Heat-bath dynamics of the paths of a 4-state Markov chain

A doubly infinite sequence of the letters a, b, c, d is a stationary Markov chain, whose transition matrix is [[0,1,1,1], [2,0,1,0], [2,1,0,0], [1,1,1,0]]/3. At rate 1 each site is redrawn given all the others. Bound the generator's gap Δ in equilibrium.

All bounds are rounded outwards (lower ones down, upper ones up). The percentage width comes from the printed bounds, as does the percentage after “at least”, which is rounded down.

Minus the generator is H = Σhᵢ, with projectors hᵢ = 1 − (conditional average over site i). In each context, with a dot for that site, the odds of a:b:c:d are
0:2:2:1 in a·a
0:0:1:1 in a·b
0:1:0:1 in a·c
2:0:1:0 in b·b
2:1:0:0 in c·c
0:1:1:0 in d·a
1:0:1:0 in d·b
1:1:0:0 in d·c
Elsewhere its value is forced.
The moves connect all fillings of 4 or more sites, so only constants are invariant.

On 2 free sites (in parentheses) between fixed ones, the slowest blocks of H are
a(bc,cb,db,dc)a: [[1,0,0,−1], [0,1,−1,0], [0,−1,2,−1], [−1,0,−1,2]]/2, characteristic polynomial x(x − 1)(2x² − 4x + 1), eigenvalues 0, (2 − √2)/2, 1, (2 + √2)/2
b(ab,ad,ca,cb)c (and 1 more with this spectrum): [[5,−3,0,−2], [−3,3,0,0], [0,0,2,−2], [−4,0,−4,8]]/6, characteristic polynomial x(x − 1)(18x² − 36x + 7), eigenvalues 0, (6 − √22)/6, 1, (6 + √22)/6
d(ab,ac,ad,bc,cb)a: [[11,−4,−2,0,−5], [−4,11,−2,−5,0], [−4,−4,8,0,0], [0,−5,0,5,0], [−5,0,0,0,5]]/10, characteristic polynomial x(2x² − 4x + 1)(10x² − 20x + 9), eigenvalues 0, (2 − √2)/2, (10 − √10)/10, (10 + √10)/10, (2 + √2)/2
d(ab,ad,ba,ca,cb)c (and 1 more with this spectrum): [[6,−3,0,0,−3], [−3,3,0,0,0], [0,0,3,−3,0], [0,0,−3,5,−2], [−3,0,0,−4,7]]/6, characteristic polynomial x(24x⁴ − 96x³ + 126x² − 60x + 7), eigenvalues 0, 0.170, 0.754, 1.25, 1.83

The transfer matrix on a, b, c, d is [[0,1,1,1], [2,0,1,0], [2,1,0,0], [1,1,1,0]]/3. From (3x + 1)³(x − 1) = 0 its top eigenvalue is 1, with left vector (3, 2, 2, 1) and right (1, 1, 1, 1). So P(ab) = 1/8, P(ac) = 1/8, P(ad) = 1/8, P(ba) = 1/6, P(bc) = 1/12, P(ca) = 1/6, P(cb) = 1/12, P(da) = 1/24, P(db) = 1/24, P(dc) = 1/24.

Upper bounds. A test function Σₓe^(ikx)uₓ gives Δ ≤ f/S, its Dirichlet form over its variance, per site. Below, [w] is 1 where the string w occurs and 0 elsewhere. For u = [a] at k = π, f sums probability × rate × |change|² over one direction of each move that contributes: b(c→a)b 1/36 × 2/3 × 1; c(b→a)c 1/36 × 2/3 × 1; d(b→a)c 1/72 × 1/2 × 1; d(c→a)b 1/72 × 1/2 × 1. S is the Fourier sum of the covariances at all distances. The best few distinct bounds from each length of string, with k the best multiple of π/2 or π/3 for each u:
u | mean | covariance at distance 0, 1, … | k | S | f | Δ ≤
[a] | 3/8 | 15/64, −9/64, 13/192 | π | 3/4 | 11/216 | 11/162
[b] | 1/4 | 3/16, −1/16, 1/48 | π | 3/8 | 119/1080 | 119/405
[a] − [b] | 1/8 | 39/64, −59/192, 79/576 | π | 27/16 | 229/1080 | 0.126
[a] − [d] | 1/4 | 7/16, −11/48, 5/48 | π | 5/4 | 17/135 | 68/675
[ab] | 1/8 | 7/64, −1/64, 7/576 | π | 3/16 | 13/135 | 208/405
[ba] | 1/6 | 5/36, −1/36, 1/108 | π | 2/9 | 89/1080 | 89/240
Optimizing u on 2, 3, 4, 5 sites (6, 14, 34, 82 parameters, 0.09 s) gives Δ ≤ 0.0599, 0.0396, 0.0368, 0.0362 at k = π.

Lower bounds. Let εₘ be the least nonzero level of m consecutive terms with the worst fixed boundary. Terms more than 1 apart commute, so their products are ≥ 0, and ‖h‖ ≤ 1. Squaring the block and adding its translates, as Knabe did, then gives Δ ≥ (mεₘ − 1)/(m − 1), which no length below makes positive. More flexibly, a semidefinite program makes Σᵢⱼhᵢhⱼ/(m − |i − j|) − γΣhᵢ/m + Y⊗1 − 1⊗Y ≥ 0 on the block, where Y acts on the excited states of m − 1 terms, within each class of strings that they connect. Over all translates Y cancels and only distant products are missing, so H² ≥ γH and Δ ≥ γ.
m | largest matrix | εₘ ≥ | that boundary | unknowns in Y | γ | seconds
2 | 5 | 0.1695 | d…c | 10 | fails (≈ −0.49) | 0.04
3 | 13 | 0.0670 | d…b | 86 | fails (≈ −0.14) | 0.07
4 | 29 | 0.0272 | b…b | 596 | fails (≈ −0.022) | 0.4
5 | 71 | 0.0315 | b…c | 3828 | 0.0276 | 17
6 | 169 | 0.0374 | b…b | – | not run | 0.2

What mattered at m = 5. Each version of that inequality is limited by a worst block state (uncertified), whose products at distance 0, 1, … add up to about the best γ, in units of its energy. With Y = 0 it has 13, 33, 29, 20, 5% of its energy on successive terms (averaged over degenerate states), whereas Y forces equal shares.
version | % of its energy in the leading contexts | products by distance | γ
Y = 0 | b·b: 27, c·c: 27, d·a: 18, a·b: 12, the rest: 16 | 1.000, −1.260, 0.072, 0.006, 0.0003 | none
no products beyond distance 1 | b·b: 31, c·c: 31, d·a: 13, a·b: 7, the rest: 18 | 1.000, −1.204 | none
full | b·b: 36, c·c: 36, a·a: 5, a·b: 5, the rest: 18 | 1.0000, −1.1048, 0.1052, 0.0225, 0.0048 | 0.0276

So 0.0276 ≤ Δ ≤ 0.0362, a width of 24% of the upper bound. The level ε₆ exceeds Δ by at least 3.3%.